Casimir bounds for Mn₄ as a cubane

Sites 1, 2 are Mn³⁺ (s = 2); sites 3, 4 are Mn⁴⁺ (s = 3/2). H = Σ J Sᵢ·Sⱼ over 6 bonds (model values, cm⁻¹):
J = 60 on 1–3, 1–4, 2–3, 2–4
J = 10 on 1–2, 3–4
Bound E₀, the lowest of its 400 energies, by splitting H into solvable pieces.

Bounds are rounded outwards (lower ones down, upper ones up). Gaps come from the printed bounds.

If H is a sum of pieces, E₀ is at least the sum of their lowest eigenvalues. S(A) sums the spins on the sites A, so S(A)² = Σ s(s+1) + 2Σ Sᵢ·Sⱼ. Two such spins of sizes a and b, coupled to c (written a ⊗ b → c), have S(A)·S(B) = [c(c+1) − a(a+1) − b(b+1)]/2. Images are under the 4 symmetries generated by (3 4) and (1 2).

Minimizing each bond, E₀ ≥ −10×2×(2 + 1) − 4×60×(3/2)×(2 + 1) − 10×(3/2)×(3/2 + 1) = −1177.5. That would need S₁·S(2,3,4) = −6 − 2×4.5 = −15, below its minimum −12.

A star is a site with some of its neighbours. A linear program shares the couplings among stars:
  5 S₁·S(2,3,4) ≥ −5×2×(5 + 1) = −60; likewise S₂·S(1,3,4)
  5 S₃·S(1,2,4) ≥ −5×(3/2)×(11/2 + 1) = −48.75; likewise S₄·S(1,2,3)
  50 S₃·S(1,2) ≥ −50×(3/2)×(4 + 1) = −375; likewise S₄·S(1,2)
Pairs in several pieces get their full J: 2×5 = 10 on 1–2, 3–4; 50 + 2×5 = 60 on 1–3 (and pairs equivalent by symmetry). So E₀ ≥ −2×60 − 2×48.75 − 2×375 = −967.5. No weights do better: ⟨Sᵢ·Sⱼ⟩ = −4.5 on 1–2; −3.75 on 1–3, 1–4, 2–3, 2–4; −2.25 on 3–4 obeys all such inequalities at this energy. But it makes S(1,2,3,4)² = 19.5 + 2×(−4.5 − 4×3.75 − 2.25) = −24, below its minimum 0.

Adding triangles and tetrahedra:
  5 S(1,2,3,4)² ≥ 0
  50 S₃·S(1,2) ≥ −50×(3/2)×(4 + 1) = −375; likewise S₄·S(1,2)
Pairs in several pieces get their full J: 50 + 10 = 60 on 1–3 (and pairs equivalent by symmetry). Subtract the squares' s(s+1) terms, 10×6 + 10×3.75 = 97.5. So E₀ ≥ −2×375 − 97.5 = −847.5. Bicliques such as S(1,2)·S(3,4) gain nothing.

S(A)², S(B)² and S(A)·S(B) commute, so mixed pieces are solvable too, bonded or not:
  60 S(1,2)·S(3,4) + 5 S(1,2)² + 5 S(3,4)² is least at 4 ⊗ 3 → 1: 60×(−15) + 5×20 + 5×12 = −740
Subtract the squares' s(s+1) terms, 10×6 + 10×3.75 = 97.5. So E₀ ≥ −740 − 97.5 = −837.5.

Any state's mean energy bounds E₀ from above. A collinear state with 3, 4 down frustrates 1–2, 3–4 and gives −4×180 + 22.5 + 40 = −657.5. In a coupled state Sᵢ acts as gᵢS(A) (projection theorem), with g = 1 at first. Joining A to B adds the energy K times the product S(A)·S(B), where K = Σ J gᵢgⱼ over the bonds between them:
  Align S(1,2) to 4: g = 1/2, inner bonds 10×4 = 40.
  Align S(3,4) to 3: g = 1/2, inner bonds 10×2.25 = 22.5.
  S(1,2) with S(3,4), 4 ⊗ 3 → 1: product (2 − 20 − 12)/2 = −15, K = 4×60×(1/2)×(1/2) = 60, energy −900.
So E₀ ≤ 40 + 22.5 − 900 = −837.5, with S = 1.

method | certified E₀ | relative gap to −837.50
6 bonds | ≥ −1177.50 | 41%
+ 16 stars | ≥ −967.50 | 16%
+ 5 triangles and tetrahedra | ≥ −847.50 | 1.2%
+ 3 bicliques | ≥ −847.50 | 1.2%
1 piece as above | ≥ −837.50 | 0
SDP, ⟨O†O⟩ ≥ 0 for O linear in the spins (3 moments, <0.1 s) | ≥ −1040.92 | 24%
SDP, O quadratic (12 moments, <0.1 s) | ≥ −837.501 | <0.001%
collinear | ≤ −657.50 | 21%
coupled | ≤ −837.50 | 0

The bounds meet: E₀ = −837.5 cm⁻¹ exactly, and the coupled state minimizes every piece of the last split at once.